Weighted clusters for the spin-1/2 Heisenberg model on a six-coordinated trigonal net, J = (1, 0.6, −0.6)

Spins 1/2 sit on an infinite six-coordinated trigonal net. Its 3D cell has three sites (A1 to A3), and A2(0,1,−1) is A2 shifted by (0,1,−1) cells. Each cell's nine bonds form three symmetry classes:
class 1, J₁ = 1: A1–A2(0,1,−1), A1–A3(−1,1,0), A2–A3(1,0,1) (making chains)
class 2, J₂ = 0.6: A1–A2(0,0,−1), A1–A3(−1,1,−1), A2–A3(0,1,0) (making chains)
class 3, J₃ = −0.6: A1–A2, A1–A3, A2–A3 (making triangles)
H = Σ J Sᵢ·Sⱼ counts each bond once, with ħ = 1. Bound the ground-state energy per site, e.

Bounds are rounded outwards (lower ones down, upper ones up). Unless stated otherwise, gaps and percentages come from the printed numbers.

Let c₁, c₂, c₃ be the means of ⟨S·S⟩ over each class. Then e = c₁ + 0.6 c₂ − 0.6 c₃. Adding angular momenta shows −c₃ ≥ −1/4 on a bond, 2c₁ + c₂ ≥ −5/4 on a three-arm star (A1, A2(0,0,−1), A2(0,1,−1), A3(−1,1,0)) and 2c₁ + 2c₂ ≥ −3/2 on a four-arm star (A1, A2(0,0,−1), A2(0,1,−1), A3(−1,1,0), A3(−1,1,−1)). Multiplying by 0.6, 0.4 and 0.1 and summing gives e ≥ −0.8000.

Any state bounds e from above. These repeat a unit along the given cell vectors, perhaps with commuting or disjoint gates on top, so that interval arithmetic can evaluate them on the infinite lattice.
optimized unit | repeated by | e ≤
twelve unentangled spins | (2,−1,1) (1,1,0) (1,0,−1) | −0.4 + 10⁻⁶
twelve spins with 36 commuting gates exp(−iθSᶻSᶻ), one a bond, in local axes | (2,−1,1) (1,1,0) (1,0,−1) | −0.5110
one 12-site cluster | (2,−1,1) (1,1,0) (1,0,−1) | −0.4941
one 12-site cluster joined by three 4-site gates | (2,−1,1) (1,1,0) (1,0,−1) | −0.5197

For Anderson's cluster bound, spread one cell's total couplings, 3 for c₁, 1.8 for c₂ and −1.8 for c₃, over the matching terms in a cluster, to make an operator W. Averaged over its symmetry copies, ⟨W⟩ = 3e in the ground state, so e ≥ λ/3 for its lowest eigenvalue λ. The weights can be tuned, and other terms added with weights that cancel over equivalent places, since neither changes that average. These are six of 47 clusters tried with tuned weights, each the best trade-off of bound and simplicity in its size range, except V, picked as a weaker contrast:
I, a square with two of its 15 neighbours: A1, A2, A1(0,0,1), A3(−1,1,0), A3(0,0,1), A2(−1,0,0)
II, a pentagon with three of its 18 neighbours: A1, A3, A2(0,−1,0), A1(0,−1,0), A2(0,0,−1), A2, A1(0,−1,1), A3(−1,0,0)
III, A1 with its six neighbours and four further sites: A1, A2, A3, A2(0,0,−1), A3(−1,1,−1), A2(0,1,−1), A3(−1,1,0), A3(0,1,−1), A2(−1,0,−1), A1(0,0,−1), A1(0,0,1)
IV, A1 with its six neighbours and six further sites: A1, A2, A3, A2(0,0,−1), A3(−1,1,−1), A2(0,1,−1), A3(−1,1,0), A3(0,1,−1), A2(−1,0,−1), A1(0,0,−1), A1(0,0,1), A3(0,0,−1), A1(1,−1,0)
V, a hexagon with seven of its 23 neighbours: A1, A2(0,0,−1), A1(0,−1,0), A3(−1,0,0), A2(−1,0,0), A3(−1,1,0), A3, A2, A1(0,−1,1), A2(0,−1,0), A1(0,0,1), A3(0,0,1), A3(0,−1,0)
VI, A1 with its six neighbours and seven further sites: A1, A2, A3, A2(0,0,−1), A3(−1,1,−1), A2(0,1,−1), A3(−1,1,0), A3(0,1,−1), A2(−1,0,−1), A1(0,0,−1), A1(0,0,1), A3(0,0,−1), A1(1,−1,0), A1(0,1,−1)

The table has certified lower bounds on e, with the number of free weights in brackets. The gap is from a row's best bound to the best trial state's energy, relative to that energy's magnitude, 0.5197.
cluster | sites | bonds by class | equal weights | tuned weights | added pair terms | added four-site terms | gap | seconds
I | 6 | 2+3+2 | −0.9324 | −0.8283 (4) | −0.8276 (6) | −0.8276 (9) | 59% | <0.1
II | 8 | 3+4+4 | −0.7992 | −0.6936 (8) | −0.6874 (11) | −0.6856 (14) | 32% | 0.2
III | 11 | 4+6+5 | −0.8127 | −0.6592 (12) | −0.6389 (24) | not run | 23% | 1
IV | 13 | 5+7+7 | −0.7629 | −0.6434 (16) | −0.6084 (40) | not run | 17% | 9
V | 13 | 5+7+8 | −0.7920 | −0.6870 (17) | −0.6730 (42) | not run | 29% | 6
VI | 14 | 5+7+9 | −0.7726 | −0.6433 (18) | −0.6055 (47) | not run | 17% | 12
On VI, tuned weights close 51% of the gap from −0.7726 and added pair terms 15%. The 11 sites of III beat the 13 of V by 0.0341.

Number the sites of III from 1 to 11. Each row's terms share its weight evenly.
for | terms | equal weight | mean in a ground state of that W | tuned weight
c₁ | 1–6 | 0.75 | −0.519 | 1.431
c₁ | 1–7 | 0.75 | −0.442 | 1.297
c₁ | 3–9 | 0.75 | −0.719 | 0.158
c₁ | 5–10 | 0.75 | −0.719 | 0.114
c₂ | 1–4 | 0.3 | 0.022 | 0.704
c₂ | 1–5 | 0.3 | −0.068 | 0.554
c₂ | 2–11 | 0.3 | −0.628 | 0.098
c₂ | 4–8 | 0.3 | −0.717 | 0.207
c₂ | 5–9 | 0.3 | −0.079 | 0.114
c₂ | 7–11 | 0.3 | −0.220 | 0.123
c₃ | 1–2 | −0.36 | 0.018 | −0.323
c₃ | 1–3 | −0.36 | 0.060 | −0.538
c₃ | 2–3 | −0.36 | 0.104 | 0.013
c₃ | 4–10 | −0.36 | 0.102 | −0.26
c₃ | 6–8 | −0.36 | 0.083 | −0.692
Equal weights let c₂ be −0.717 on 4–8 but 0.022 on the equivalent 1–4. Tuning gives these two terms the weights 0.21 and 0.70, and both means become −0.160 in a mixture of the tuned W's lowest states. For total Sᶻ = 1/2, 3/2, 5/2, 7/2, 9/2, W's lowest levels are −1.9781, −1.9778, −1.9449, −1.7802, −1.5070, and no other sector goes below the least of them. With these rounded weights, interval Cholesky factorization proves W ≥ −1.9781, so e ≥ −0.6594. The table's −0.6592 comes from a separate certificate, with the weights tuned to seven decimals.

That optimum still tells apart operators that the lattice makes equivalent. Added terms equalize the sets (a), (b) and (c) in turn, each the best of up to four tried, using seven of the twelve further free weights.
set | added terms | mean just before its turn | weight
(a) | S·S on 1–8 | −0.116 | 0.302
(a) | S·S on 1–9 | −0.085 | 0.155
(a) | S·S on 2–7 | −0.238 | −0.519
(a) | S·S on 4–5 | −0.086 | 0.062
(b) | S·S on 1–10 | 0.052 | −0.004
(b) | S·S on 1–11 | 0.051 | −0.094
(b) | S·S on 3–5 | −0.020 | −0.301
(b) | S·S on 4–6 | 0.086 | 0.399
(c) | S·S on 2–5 | −0.131 | −0.04
(c) | S·S on 3–11 | −0.006 | 0.04
The 15 earlier weights are now 1.44, 1.491, 0.032, 0.037, 0.802, 0.778, 0.056, 0.078, 0.073, 0.013, −1.246, −0.678, 0.105, −0.083, 0.102. With this rounding, W ≥ −1.9180, so e ≥ −0.6394, a gain of 0.02. With unrounded weights, the three steps bring 68%, 27% and 5% of the gain. The table's −0.6389 comes from a separate certificate, with all 24 free weights tuned to seven decimals.

The best lower bound is the table's entry for VI with added pair terms, whose certificate isn't printed. So −0.6055 ≤ e ≤ −0.5197, which is 0.1197 to 0.2055 below the unentangled state's −0.4. Diagonalizing 18 sites with periods (2,−1,2) (1,0,−1) (1,−2,1) gives an uncertified −0.5550.
uncertified mean | optimum of cluster VI | best trial state | difference × coefficient in e
c₁ | −0.4398 | −0.3916 | 0.0482
c₂ | −0.1478 | −0.0500 | 0.0587
c₃ | 0.1284 | 0.1636 | −0.0211
The last column adds up to 0.0858, which is cluster VI's gap.

Retuning cluster IV, without added terms, at other values of J₂ gives these bounds, beside its uncertified means:
J₂ | e ≥ | c₁ | c₂ | c₃
0 | −0.5806 | −0.47 | −0.0001 | 0.19
0.2 | −0.5895 | −0.47 | −0.08 | 0.18
0.4 | −0.6116 | −0.46 | −0.14 | 0.16
0.8 | −0.6849 | −0.43 | −0.23 | 0.12
1 | −0.7356 | −0.40 | −0.27 | 0.10
1.4 | −0.8588 | −0.34 | −0.34 | 0.07
Used as a trial state at another J₂, the original ground state has energy e + (c₂)(J₂ − 0.6), which can't be below that row's bound. Since e ≤ −0.5197, J₂ = 1.4 gives c₂ ≥ (−0.8588 + 0.5197)/0.8 ≥ −0.424 and J₂ = 0 gives c₂ ≤ (−0.5806 + 0.5197)/(−0.6) ≤ 0.102.